Is there a gap in a qutrit chain with the moves 01 ↔ 10 and 11 ↔ 20?

Each site of an infinite chain has the states |0⟩, |1⟩, |2⟩, and H = Σhᵢ, where hᵢ acts on 2 consecutive sites as P₁ + P₂ + P₃, with orthogonal projectors on
P₁: |01⟩ − |10⟩
P₂: |11⟩ − 3|20⟩
P₃: |02⟩
Bound Δ, the infimum of the positive spectrum over all finite defects and domain walls between zero-energy states.

All bounds are rounded outwards (lower ones down, upper ones up).

The moves conserve the count N(1) + 2N(2). Up to period 3, the repeating patterns on which no term acts are 0, 2, 12 and 122.

On 3 sites, h₁+h₂ splits the strings on which it acts into connected classes:
001 010 100: [[1,−1,0], [−1,2,−1], [0,−1,1]]/2, eigenvalues 0, 1/2, 3/2
002 (and 2 more with this spectrum): 1
011 020 101 110 200: [[6,−3,−5,0,0], [−3,19,0,0,0], [−5,0,10,−5,0], [0,0,−5,6,−3], [0,0,0,−3,9]]/10, characteristic polynomial (x − 1)(400x⁴ − 1600x³ + 1900x² − 600x + 9), eigenvalues 0.0158, 0.470, 1, 1.53, …
012 102: [[1,−1], [−1,3]]/2, characteristic polynomial 2x² − 4x + 1, eigenvalues (2 − √2)/2, (2 + √2)/2
111 120 201 210: [[2,−3,−3,0], [−3,9,0,0], [−3,0,14,−5], [0,0,−5,5]]/10, characteristic polynomial x(x − 1)(50x² − 100x + 27), eigenvalues 0, (10 − √46)/10, 1, (10 + √46)/10
112 202: [[1,−3], [−3,19]]/10, characteristic polynomial 10x² − 20x + 1, eigenvalues (10 − 3√10)/10, (10 + 3√10)/10
211 220: [[1,−3], [−3,9]]/10, eigenvalues 0, 1

Lower bounds. Let εₘ be the least nonzero level of m consecutive terms with open ends. Terms more than 1 apart commute, so their products are ≥ 0, and ‖h‖ ≤ 1. Squaring the block and adding its translates, as Knabe did, then gives Δ ≥ (mεₘ − 1)/(m − 1), which no length below makes positive. A semidefinite program also looks for a γ for which H² − γH splits into positive m-term pieces and positive distant products, so Δ ≥ γ.
m | largest matrix | εₘ ≥ | in the class of | unknowns in the program | γ | seconds
2 | 5 | 0.0157 | 011 | 3 | fails (≈ −0.93) | 0.03
3 | 12 | 0.00458 | 1111 | 34 | fails (≈ −0.074) | 0.06
4 | 30 | 0.00458 | 21111 | 237 | none | 0.2
5 | 76 | 0.00458 | 121111 | – | not run | 0.07
6 | 196 | 0.00458 | 1221111 | – | not run | 0.2

Upper bounds. H maps a finite defect in such patterns only to other shapes and positions of it, and any positive level among these is at least Δ (z is the Bloch phase per step, tried at ±1). A search of hundreds of defects for low levels gave these examples:
- …000 222… cannot move. On it H = 1.
- …222 0 222… and …222 11 222… form a closed class, which stays in place. On it 10H = [[19,−3], [−3,1]]. Here the lowest level is (10 − 3√10)/10 ≤ 0.05132.
- …000 1 000… only hops, in steps of 1. On it 2H = 2 − z − z⁻¹. Its rank is 0 at z = 1 but 1 at z = −1. So a band rises continuously from zero, as about 0.50 times the squared change in wave number.

Hence Δ = 0, and no block of any length could give a positive bound.